Casimir bounds for Fe₇Mo as a sulfide-bridged trigonal prism with both ends capped

Sites 1, 5, 6, 7 are Fe²⁺ (s = 2); sites 2, 3, 4 are Fe³⁺ (s = 5/2); site 8 is Mo³⁺ (s = 3/2). H = Σ J Sᵢ·Sⱼ over 15 bonds (model values, cm⁻¹):
J = 300 on 2–3, 2–4, 3–4
J = 200 on 1–2, 1–3, 1–4, 5–8, 6–8, 7–8
J = 100 on 2–5, 3–6, 4–7, 5–6, 5–7, 6–7
Bound E₀, the lowest of its 540,000 energies, by splitting H into solvable pieces.

Bounds, including those in the coupled state's steps, are rounded outwards (lower ones down, upper ones up). Gaps, the slack and its shares come from the printed numbers.

If H is a sum of pieces, E₀ is at least the sum of their lowest eigenvalues. S(A) sums the spins on the sites A, so S(A)² = Σ s(s+1) + 2Σ Sᵢ·Sⱼ. Two such spins of sizes a and b, coupled to c (written a ⊗ b → c), have S(A)·S(B) = [c(c+1) − a(a+1) − b(b+1)]/2. Images are under the 6 symmetries generated by (3 4)(6 7) and (2 3)(5 6).

Minimizing each bond, E₀ ≥ −3×200×2×(5/2 + 1) − 3×300×(5/2)×(5/2 + 1) − 3×100×2×(5/2 + 1) − 3×100×2×(2 + 1) − 3×200×(3/2)×(2 + 1) = −18675. That would need S₂·S(1,3,4,5) = −2×7 − 2×8.75 = −31.5, below its minimum −25.

A star is a site with some of its neighbours. A linear program shares the couplings among stars:
  100 S₂·S(1,3,4,5) ≥ −100×(5/2)×(9 + 1) = −2500; likewise S₃·S(1,2,4,6) and S₄·S(1,2,3,7)
  50 S₁·S(2,3,4) ≥ −50×2×(15/2 + 1) = −850
  50 S₂·S(1,3,4) ≥ −50×(5/2)×(7 + 1) = −1000; likewise S₃·S(1,2,4) and S₄·S(1,2,3)
  50 S₅·S(6,7,8) ≥ −50×2×(11/2 + 1) = −650; likewise S₆·S(5,7,8) and S₇·S(5,6,8)
  150 S₈·S(5,6,7) ≥ −150×(3/2)×(6 + 1) = −1575
Pairs in several pieces get their full J: 100 + 2×50 = 200 on 1–2; 2×100 + 2×50 = 300 on 2–3; 2×50 = 100 on 5–6; 150 + 50 = 200 on 5–8 (and pairs equivalent by symmetry). So E₀ ≥ −3×2500 − 850 − 3×1000 − 3×650 − 1575 = −14875. No weights do better: ⟨Sᵢ·Sⱼ⟩ = −17/3 on 1–2, 1–3, 1–4; −43/6 on 2–3, 2–4, 3–4; −5 on 2–5, 3–6, 4–7; −4.75 on 5–6, 5–7, 6–7; −3.5 on 5–8, 6–8, 7–8 obeys all such inequalities at this energy. But it makes S(1,2,3,4)² = 32.25 + 2×(−3×17/3 − 3×43/6) = −44.75, below its minimum 0.75.

Adding triangles and tetrahedra:
  100 S(1,2,3,4)² ≥ 100×(1/2)×(3/2) = 75
  50 S(5,6,7,8)² ≥ 50×(1/2)×(3/2) = 37.5
  50 S(2,3,4)² ≥ 50×(1/2)×(3/2) = 37.5
  100 S₅·S(2,8) ≥ −100×2×(4 + 1) = −1000; likewise S₆·S(3,8) and S₇·S(4,8)
Pairs in several pieces get their full J: 200 + 100 = 300 on 2–3; 2×100 = 200 on 5–8 (and pairs equivalent by symmetry). Subtract the squares' s(s+1) terms, 250×6 + 450×8.75 + 50×3.75 = 5625. So E₀ ≥ 75 + 37.5 + 37.5 − 3×1000 − 5625 = −8475. Bicliques such as S(1,2)·S(3,4) gain nothing.

S(A)², S(B)² and S(A)·S(B) commute, so mixed pieces are solvable too, bonded or not:
  40 S(2,3,4)·S(1,5,6,7,8) + 60 S(2,3,4)² + 5 S(1,5,6,7,8)² is least at 7/2 ⊗ 19/2 → 6: 40×(−36.75) + 60×15.75 + 5×99.75 = −26.25
  60 S₂·S(1,3,4,5) + 15 S(1,3,4,5)² is least at 5/2 ⊗ 5 → 5/2: 60×(−15) + 15×30 = −450 [3 images]
  −40 S₂·S(6,7,8) + 20 S(6,7,8)² is least at 5/2 ⊗ 5/2 → 5: −40×6.25 + 20×8.75 = −75 [3 images]
  −30 S₅·S(1,3,4) + 10 S(1,3,4)² is least at 2 ⊗ 3 → 5: −30×6 + 10×12 = −60 [3 images]
  110 S₈·S(5,6,7) + 25 S(5,6,7)² is least at 3/2 ⊗ 3 → 3/2: 110×(−6) + 25×12 = −360
  10 S(2,3,4)² ≥ 10×(1/2)×(3/2) = 7.5
  −10 S₁·S₅ ≥ −10×2×2 = −40; likewise S₁·S₆ and S₁·S₇
  −10 S₁·S₈ ≥ −10×2×(3/2) = −30
  −10 S₂·S₃ ≥ −10×(5/2)×(5/2) = −62.5; likewise S₂·S₄ and S₃·S₄
Pairs in several pieces get their full J: 60 + 40 + 2×30 + 2×20 = 200 on 1–2; 30 + 10 − 10 − 30 = 0 on 1–5; 10 − 10 = 0 on 1–8; 120 + 2×60 + 30 + 2×20 − 10 = 300 on 2–3; 60 + 40 = 100 on 2–5; 40 + 30 − 30 − 40 = 0 on 2–6; 40 − 40 = 0 on 2–8; 50 + 40 + 10 = 100 on 5–6; 110 + 2×40 + 10 = 200 on 5–8 (and pairs equivalent by symmetry). Subtract the squares' s(s+1) terms, 360×8.75 + 335×6 + 65×3.75 = 5403.75. So E₀ ≥ −26.25 − 3×450 − 3×75 − 3×60 − 360 + 7.5 − 3×40 − 30 − 3×62.5 − 5403.75 = −7875.

Any state's mean energy bounds E₀ from above. A collinear state with 3, 4, 5, 8 down frustrates 1–2, 3–4, 5–8, 6–7 and gives −2×1875 − 2×1000 − 2×600 − 3×500 − 2×400 + 400 + 600 + 1000 + 1875 = −5375. In a coupled state Sᵢ acts as gᵢS(A) (projection theorem), with g = 1 at first. Joining A to B adds the energy K times the product S(A)·S(B), where K = Σ J gᵢgⱼ over the bonds between them:
  Align S(6,7) to 4: g = 1/2, inner bonds 100×4 = 400.
  S(6,7) with S₈, 4 ⊗ 3/2 → 5/2: product (8.75 − 20 − 3.75)/2 = −7.5, K = 2×200×(1/2) = 200, energy −1500; g scales by (20 − 7.5)/8.75 = 10/7 and −3/7.
  S₁ with S(6,7,8), 2 ⊗ 5/2 → 9/2: product (24.75 − 6 − 8.75)/2 = 5, K = 0, energy 0; g scales by (6 + 5)/24.75 = 4/9 and 5/9.
  S₃ with S₄, 5/2 ⊗ 5/2 → 4: product (20 − 8.75 − 8.75)/2 = 1.25, K = 300, energy 375; g scales by 1/2 and 1/2.
  S(3,4) with S₅, 4 ⊗ 2 → 6: product (42 − 20 − 6)/2 = 8, K = 0, energy 0; g scales by (20 + 8)/42 = 2/3 and 1/3.
  S₂ with S(3,4,5), 5/2 ⊗ 6 → 7/2: product (15.75 − 8.75 − 42)/2 = −17.5, K = 2×300×(1/3) + 100×(1/3) = 700/3, energy −12250/3; g scales by (8.75 − 17.5)/15.75 = −5/9 and 14/9.
  S(1,6,7,8) with S(2,3,4,5), 9/2 ⊗ 7/2 → 1: product (2 − 24.75 − 15.75)/2 = −19.25, K = 200×(−5/9)×(4/9) + 2×200×(4/9)×(14/27) + 4×100×(25/63)×(14/27) + 200×(−5/21)×(14/27) = 24400/243, energy < −1932.9.
So E₀ ≤ 400 − 1500 + 375 − 12250/3 − 1932.9 < −6741.2, with S = 1.

method | certified E₀ | relative gap to −7019.5
15 bonds | ≥ −18675.0 | 166%
+ 74 stars | ≥ −14875.0 | 112%
+ 10 triangles and tetrahedra | ≥ −8475.0 | 21%
+ 9 bicliques | ≥ −8475.0 | 21%
19 pieces as above | ≥ −7875.0 | 12%
best mixed pieces found (0.5 s) | ≥ −7390.7 | 5.3%
SDP, ⟨O†O⟩ ≥ 0 for O linear in the spins (9 moments, <0.1 s) | ≥ −8069.5 | 15%
SDP, O quadratic (100 moments, 0.2 s) | ≥ −7191.5 | 2.5%
collinear | ≤ −5375.0 | 23%
coupled | ≤ −6741.2 | 4.0%
matrix-product state (70 multiplets kept, S = 1, 5 s) | ≤ −7019.5 | 0

Uncertified ⟨Sᵢ·Sⱼ⟩, averaged over images, in the matrix-product state (coupled state in brackets): −1.54 (−1.37) on 1–2, −3.39 (−3.47) on 2–3, −5.44 (−4.59) on 2–5, −1.60 (−1.31) on 5–6, −1.55 (−1.71) on 5–8. The last split's slack, −7019.5 + 7875 = 855.5, divides among its pieces by how far their means in that state (from unrounded correlations) exceed their minima:
piece | mean | minimum | share with images
−10 S₂·S₃ | 34 | −62.5 | 34%
40 S(2,3,4)·S(1,5,6,7,8) + 60 S(2,3,4)² + 5 S(1,5,6,7,8)² | 105 | −26.25 | 15%
−10 S₁·S₅ | −14 | −40 | 9%
−40 S₂·S(6,7,8) + 20 S(6,7,8)² | −50 | −75 | 9%
60 S₂·S(1,3,4,5) + 15 S(1,3,4,5)² | −427 | −450 | 8%
110 S₈·S(5,6,7) + 25 S(5,6,7)² | −302 | −360 | 7%
−10 S₁·S₈ | 28 | −30 | 7%
10 S(2,3,4)² | 59 | 7.5 | 6%
−30 S₅·S(1,3,4) + 10 S(1,3,4)² | −44 | −60 | 6%
Rounding makes the shares total 101%.